Contact forces on a line: energy bounds for AAB, AAC and AABC with masses 6 : 1 : 6

Particles on a continuous line, at zero total momentum, have H = Σpᵢ²/2mᵢ − Σgᵢⱼ δ(xᵢ − xⱼ), with ħ = 1, masses m_A = 6, m_B = 1 and m_C = 6, and couplings g_AA = 0, g_AB = 4, g_AC = 3 and g_BC = 3. Like particles are bosons. Bound the bottom E of the spectrum of AAB, AAC and AABC, and test its stability.

Bounds given as decimals are rounded outwards (lower ones down, upper ones up), and decimal values of ε down. Percentages come from the printed numbers.

Pairs. If the kinetic energy is shared out as Σaᵢⱼpᵢⱼ², with pᵢⱼ conjugate to xᵢ − xⱼ, each attractive pair contributes at least −g²/4a. With μ the reduced mass, the naive a = 1/[2μ(N − 1)], for N particles, drops the pairs' overall motion, and Hall and Post's a = (mᵢ + mⱼ)/(2μΣm) does not. Their optimized version also mixes spectators' momenta into each pᵢⱼ (particles are numbered alphabetically). Percentages are gaps to the best upper bound, relative to its size.
For AAB, the attractive pairs AB get a = 7/24 and E ≥ 2 × (−96/7) = −192/7 (67%), or a = 49/156 and E ≥ 2 × (−624/49) = −1248/49 (55%). With p₁₃ = (p₁ − p₃)/2 + (5/76)p₂, the shares can be a = 0.4418, rounded down, and E ≥ −18.11 (10%).
For AAC, the attractive pairs AC get a = 1/12 and E ≥ 2 × (−27) = −54 (93%), or a = 1/9 and E ≥ 2 × (−81/4) = −81/2 (44%). With p₁₃ = (p₁ − p₃)/2 − (19/82)p₂, the shares can be a = 0.1554, rounded down, and E ≥ −28.96 (3.3%).
For AABC, the attractive pairs AB, AC and BC get a = (7/36, 1/18, 7/36) and E ≥ 2 × (−144/7) + 2 × (−81/2) − 81/7 = −936/7 (105%), or a = (49/228, 2/19, 49/228) and E ≥ 2 × (−912/49) + 2 × (−171/8) − 513/49 ≥ −90.45 (39%). With p₁₃ = (p₁ − p₃)/2 + (137/630)p₂ + (29/105)p₄, p₁₄ = (p₁ − p₄)/2 − (12/65)p₂ − (11/260)p₃ and p₃₄ = (p₃ − p₄)/2 − (185/608)(p₁ + p₂), the shares can be a = (0.27238, 0.13133, 0.20009), rounded down, and E ≥ −74.89 (15%).

Orderings. Cut space into the orderings of the particles, and split each contact's g into shares y and y′ for the two orderings that meet there. In one ordering, give the particles numbers u that step up by y from left to right. Completing the squares |∂ᵢΨ + 2mᵢuᵢΨ|², with Σmu shifted to 0, absorbs those shares and leaves the energy ε = −2[Σmu² − (Σmu)²/Σm], so E ≥ min ε. One choice is y = g/2. Another is Barta's, 2mᵢuᵢ = −∂ᵢ ln ψ for ψ = exp(−Σκᵢⱼ|xᵢ − xⱼ|) with κ = μg, and then ε is ψ's local energy. Mirror images are counted together.
For AAB, κ = 0 (AA) and 24/7 (AB).
ordering | ε for y = g/2 | 2mu from ψ | its ε
AAB | −96/13 | −24/7, −24/7, 48/7 | −1248/49
ABA | −96 | −24/7, 0, 24/7 | −96/49
Halving is limited by ABA, where u = (0, 2, 4) and E ≥ −2[100 − 26²/13] = −96 (485%). Barta's choice is limited by AAB, and gives E ≥ −1248/49 (55%).
For AAC, κ = 0 (AA) and 9 (AC).
ordering | ε for y = g/2 | 2mu from ψ | its ε
AAC | −18 | −9, −9, 18 | −81/2
ACA | −54 | −9, 0, 9 | −27/2
Halving is limited by ACA, where u = (0, 3/2, 3) and E ≥ −2[135/2 − 27²/18] = −54 (93%). Barta's choice is limited by AAC, and gives E ≥ −81/2 (44%).
For AABC, κ = 0 (AA), 24/7 (AB), 9 (AC) and 18/7 (BC).
ordering | ε for y = g/2 | 2mu from ψ | its ε
AABC | −1887/19 | −87/7, −87/7, 30/7, 144/7 | −6879/98
AACB | −567/19 | −87/7, −87/7, 108/7, 66/7 | −8823/98
ABAC | −3735/19 | −87/7, −18/7, −39/7, 144/7 | −5295/98
ABCA | −3027/19 | −87/7, −18/7, 18/7, 87/7 | −2901/98
ACAB | −1467/19 | −87/7, −18/7, 39/7, 66/7 | −5925/98
BAAC | −567/19 | −66/7, −39/7, −39/7, 144/7 | −8319/98
Halving is limited by ABAC, where u = (0, 2, 4, 11/2) and E ≥ −2[563/2 − 59²/19] = −3735/19 (202%). Barta's choice is limited by AACB, and gives E ≥ −8823/98 (38%).

Best shares. Maximizing min ε, with y + y′ ≥ g at each contact, is a convex problem, whose solution is rounded here. The last column compares its multipliers with the orderings' probabilities in the best one-term trial state, each rounded so that they add up to 1. For AAB:
ordering | y | ε | probability
AAB | 0, 3.13 | −18.09 | 0.783 / 0.655
ABA | 0.87, 0.87 | −18.17 | 0.217 / 0.345
So E ≥ −18.17, and with six decimals in y, E ≥ −18.11 (10%, 0.05 s).
For AAC:
ordering | y | ε | probability
AAC | 0, 1.9 | −28.88 | 0.634 / 0.541
ACA | 1.1, 1.1 | −29.04 | 0.366 / 0.459
So E ≥ −29.04, and with six decimals in y, E ≥ −28.94 (3.2%, 0.01 s).
For AABC:
ordering | y | ε | probability
AABC | 0, 2.73, 0.01 | −66.32 | 0.087 / 0.081
AACB | 0, 1.98, 2.99 | −66.57 | 0.221 / 0.188
ABAC | 0.23, 1.27, 1.73 | −66.14 | 0.102 / 0.114
ABCA | 0.45, 1.5, 1.27 | −66.21 | 0.112 / 0.152
ACAB | 1.08, 1.02, 3.55 | −66.39 | 0.257 / 0.266
BAAC | 3.77, 0, 1.92 | −66.35 | 0.221 / 0.199
So E ≥ −66.57, and with six decimals in y, E ≥ −66.37 (1.9%, 0.03 s).

Upper bounds. The state exp(−Σ c × gap between neighbours) is continuous if each rate c depends only on the two groups that the gap separates, and an ordering then has weight Π1/c, as does its mirror image.
For AAB, ψ has c = 24/7 (A|AB) and 48/7 (B|AA), and the weighted mean of its ε gives E ≤ −96/7. Rates (5.8, 6.1) give −16.01, and a sum of six such terms gives −16.42 (0.3 s).
For AAC, ψ has c = 9 (A|AC) and 18 (C|AA), and the weighted mean of its ε gives E ≤ −27. Rates (10, 17) give −27.74, and a sum of six such terms gives −28.04 (0.3 s).
For AABC, ψ has c = 87/7 (A|ABC), 66/7 (B|AAC), 144/7 (C|AAB), 174/7 (AA|BC) and 15 (AB|AC), and the weighted mean of its ε gives E ≤ −62.87. Rates (15, 8.6, 20, 24, 17) give −64.67, and a sum of six such terms gives −65.16 (1.9 s).

Result. The same method bounds the fragments, whose energies are the break-up thresholds. For AAB, −18.11 ≤ E ≤ −16.42. The thresholds obey E(AB) ≥ −48/7 and E(AA) ≥ 0, so AAB is stable by at least 9.5. For AAC, −28.94 ≤ E ≤ −28.04. The thresholds obey E(AC) ≥ −27/2 and E(AA) ≥ 0, so AAC is stable by at least 14. For AABC, −66.37 ≤ E ≤ −65.16. The thresholds obey E(ABC) ≥ −31.40, E(AAC) ≥ −28.94, E(AC) + E(AB) ≥ −20.36 and E(AAB) ≥ −18.11, and the rest are no lower than the last, so AABC is stable by at least 33.